Anticommutation bounds for the Ising–Dzyaloshinskii–Moriya model on a ring of 7 with a dangling site on each vertex

With Pauli matrices X, Y, Z on 14 sites, H is the sum of
3ZᵢZⱼ + XᵢYⱼ − YᵢXⱼ on i–j = 1–2, 1–7, 1–8, 2–3, 2–9, 3–4, 3–10, 4–5, 4–11, 5–6, 5–12, 6–7, 6–13, 7–14
Bound its lowest eigenvalue E₀.

Bounds, including those on the stars' eigenvalues, are rounded outwards (lower ones down, upper ones up). Percentages come from the printed bounds.

The 42 terms alone give E₀ ≥ −14×3 − 28×1 = −70. If strings P anticommute in pairs, (Σ cP)² = Σ c². Split H into such groups, and add up their minima:
  3Z₁Z₂ + X₁Y₇ − Y₁X₈ ≥ −√11
  X₁Y₂ + 3Z₂Z₃ + X₂Y₉ ≥ −√11
  −Y₁X₂ + 3Z₁Z₇ + X₁Y₈ ≥ −√11
  −Y₁X₇ + 3Z₆Z₇ − Y₇X₁₄ ≥ −√11
  X₂Y₃ + 3Z₃Z₄ + X₃Y₁₀ ≥ −√11
  −Y₂X₃ + 3Z₃Z₁₀ ≥ −√10
  X₃Y₄ + 3Z₄Z₅ + X₄Y₁₁ ≥ −√11
  −Y₃X₄ − Y₄X₅ + 3Z₄Z₁₁ ≥ −√11
  X₄Y₅ + X₅Y₆ + 3Z₅Z₁₂ ≥ −√11
  3Z₅Z₆ + X₆Y₇ − Y₆X₁₃ ≥ −√11
  −Y₅X₆ − Y₆X₇ + 3Z₆Z₁₃ ≥ −√11
  the 10 terms left, one by one, ≥ −16
So E₀ ≥ −10×√11 − 3×3 − √10 − 7×1 ≥ −52.329.

Halving some terms between two groups does better:
  1.5Z₁Z₂ − 0.5Y₁X₇ + X₁Y₈ ≥ −√3.5
  1.5Z₁Z₂ − 0.5Y₂X₃ + X₂Y₉ ≥ −√3.5
  0.5X₁Y₂ + 1.5Z₁Z₇ − Y₁X₈ ≥ −√3.5
  0.5X₁Y₂ + 0.5X₂Y₃ + 3Z₂Z₉ ≥ −√9.5
  −0.5Y₁X₂ + 0.5X₁Y₇ + 3Z₁Z₈ ≥ −√9.5
  −0.5Y₁X₂ + 1.5Z₂Z₃ − Y₂X₉ ≥ −√3.5
  1.5Z₁Z₇ + 0.5X₆Y₇ + X₇Y₁₄ ≥ −√3.5
  0.5X₁Y₇ − 0.5Y₆X₇ + 3Z₇Z₁₄ ≥ −√9.5
  −0.5Y₁X₇ + 1.5Z₆Z₇ − Y₇X₁₄ ≥ −√3.5
  1.5Z₂Z₃ − 0.5Y₃X₄ + X₃Y₁₀ ≥ −√3.5
  0.5X₂Y₃ + 0.5X₃Y₄ + 3Z₃Z₁₀ ≥ −√9.5
  −0.5Y₂X₃ + 1.5Z₃Z₄ − Y₃X₁₀ ≥ −√3.5
  1.5Z₃Z₄ − 0.5Y₄X₅ + X₄Y₁₁ ≥ −√3.5
  0.5X₃Y₄ + 0.5X₄Y₅ + 3Z₄Z₁₁ ≥ −√9.5
  −0.5Y₃X₄ + 1.5Z₄Z₅ − Y₄X₁₁ ≥ −√3.5
  1.5Z₄Z₅ − 0.5Y₅X₆ + X₅Y₁₂ ≥ −√3.5
  0.5X₄Y₅ + 0.5X₅Y₆ + 3Z₅Z₁₂ ≥ −√9.5
  −0.5Y₄X₅ + 1.5Z₅Z₆ − Y₅X₁₂ ≥ −√3.5
  1.5Z₅Z₆ + 0.5X₆Y₇ − Y₆X₁₃ ≥ −√3.5
  0.5X₅Y₆ + 1.5Z₆Z₇ + X₆Y₁₃ ≥ −√3.5
  −0.5Y₅X₆ − 0.5Y₆X₇ + 3Z₆Z₁₃ ≥ −√9.5
So E₀ ≥ −14×√3.5 − 7×√9.5 ≥ −47.768.

Or split H into stars, each with half of each of one site's bonds. Their lowest eigenvalues are at least −4.965 for {1…7} and −2.5 for {8…14}, so E₀ ≥ −52.255.

From above, take a stabilizer state with Z₁Z₇ = Z₁Z₈ = Z₂Z₉ = X₂Y₉ = Z₃Z₄ = Z₃Z₁₀ = Z₄Z₅ = Z₄Z₁₁ = Z₅Z₆ = Z₅Z₁₂ = Z₆Z₇ = Z₆Z₁₃ = Z₇Z₁₄ = −1. Then Y₂X₉ = Z₂Z₉·X₂Y₉ = +1. The other 28 terms average 0, as each anticommutes with one of these (Z₁Z₂ with X₂Y₉, X₁Y₂ with Z₁Z₇, Y₁X₂ with Z₁Z₇, X₁Y₇ with Z₁Z₈, Y₁X₇ with Z₁Z₈, X₁Y₈ with Z₁Z₇, Y₁X₈ with Z₁Z₇, Z₂Z₃ with X₂Y₉, …). So E₀ ≤ −12×3 − 2×1 = −38.

A Lanczos vector on 16,384 states certifies E₀ ≤ −43.51762. Relative to that upper bound, the groups are 9.8% off, the stars 20% and the stabilizer state 13%. A moment bound minimizes ⟨H⟩ requiring only ⟨O†O⟩ ≥ 0, for O in the span of 1 and:
  the 42 single Paulis (455 moments after symmetry): E₀ ≥ −67.570, 55% off
  the 42 terms, knowing only which anticommute (Lovász): E₀ ≥ −47.672, 9.5% off
  the terms, with their true products (735 moments, 0.2 s): E₀ ≥ −47.656, 9.5% off
  + all strings on a site or bond (3325 moments, 9 s): E₀ ≥ −44.848, 3.1% off

Uncertified means of each type of term:
term | Lovász | last relaxation | a ground state
ZZ | −0.887 | −0.843 | −0.778
XY | −0.372 | −0.337 | −0.387
YX | 0.372 | 0.337 | 0.387